Barta's bound for the XY model on an 8-site fragment of the face-centred cubic lattice

For 8 spins 1/2, H = Σ (−SᵢˣSⱼˣ − SᵢʸSⱼʸ) over 13 bonds: 1–3, 2–3, 2–5, 2–6, 3–4, 3–5, 3–6, 3–7, 4–6, 4–7, 5–6, 6–7, 6–8. Bound the lowest energy E with total Sᶻ = 0, and the step from E to the lowest energy with Sᶻ = 1.

Bounds are rounded outwards (lower ones down, upper ones up) unless marked “about”, and the stars' minima are rounded down. Errors and the step's range come from the printed bounds.

Every exchange element is −1/2, though the graph has odd loops, so E ≥ min Hψ/ψ for any ψ > 0 on the 70 configurations with 4 spins down. If a counts antiparallel bonds, ψ = 1 has Hψ/ψ = −0.5a. As a is at most 9 and averages 13×2×4×4/(8×7) = 52/7, −4.5 ≤ E ≤ −3.714.

Take ψ = tᵃ with t = 1.15. Exchanging an antiparallel bond's spins adds −½t^(the change in a) to the diagonal energy. The worst configuration at each a:
a | configurations | down spins of the worst | Hψ/ψ
9 | 8 | {1,2,4,6} | −½(2 + 6t⁻¹ + t⁻²) ≥ −3.987
8 | 26 | {2,3,4,6} | −½(2t + 2 + 4t⁻¹) ≥ −3.890
7 | 28 | {1,2,3,4} | −½(t² + 4t + 2) ≥ −3.962
6 | 4 | {2,3,5,6} | −½(6t) ≥ −3.450
5 | 4 | {1,2,3,5} | −½(4t³ + t²) ≥ −3.703
So E ≥ −3.987. Raising t worsens the row a = 7, and lowering it a = 9. Numerically, those values of a hold 32% and 20% of the true state's weight.

For comparison, a star of d bonds with Sᶻ = m has its lowest level at −Δ/4 − ½√((d+1)²/4 + (Δ² − 1)m²) if |m| ≤ (d − 1)/2, where Δ = 0 is the zz coupling. Its polarized states, at Δd/4, lie higher. H is half the sum of the stars of 1, 3 and 6 bonds around every site, with the minima −2/4, −4/4 and −½√(3.5² − 1×0.5²), so E ≥ ½(−2×0.5 − 4×1 − 2×1.733) = −4.233.

The eigenvector certifies −3.79711 ≤ E ≤ −3.79710. Barta's and Rayleigh's bounds, each optimized, with parameters counted after symmetry and errors relative to that upper end:
  tᵃ (1 parameter): −3.975 (4.7%) and −3.7889 (0.22%)
  a factor per bond (4 parameters): −3.842 (1.2%) and −3.7958 (0.034%)
  + pairs at distance 2 (5 parameters): −3.829 (0.84%) and −3.79675 (0.0092%)
  + all pairs (5 parameters): −3.829 (0.84%) and −3.79675 (0.0092%)
Rayleigh's best t is about 1.185, and at its unrounded value Barta's bound is about −4.07.

With 3 spins down, such functions give [−3.6667, −3.66424]. So by them alone the step lies between −3.6667 + 3.79675 = 0.13005 and −3.66424 + 3.829 = 0.16476. That sector's eigenvector certifies [−3.66429, −3.66428], and the two eigenvectors narrow the difference to [0.13281, 0.13283].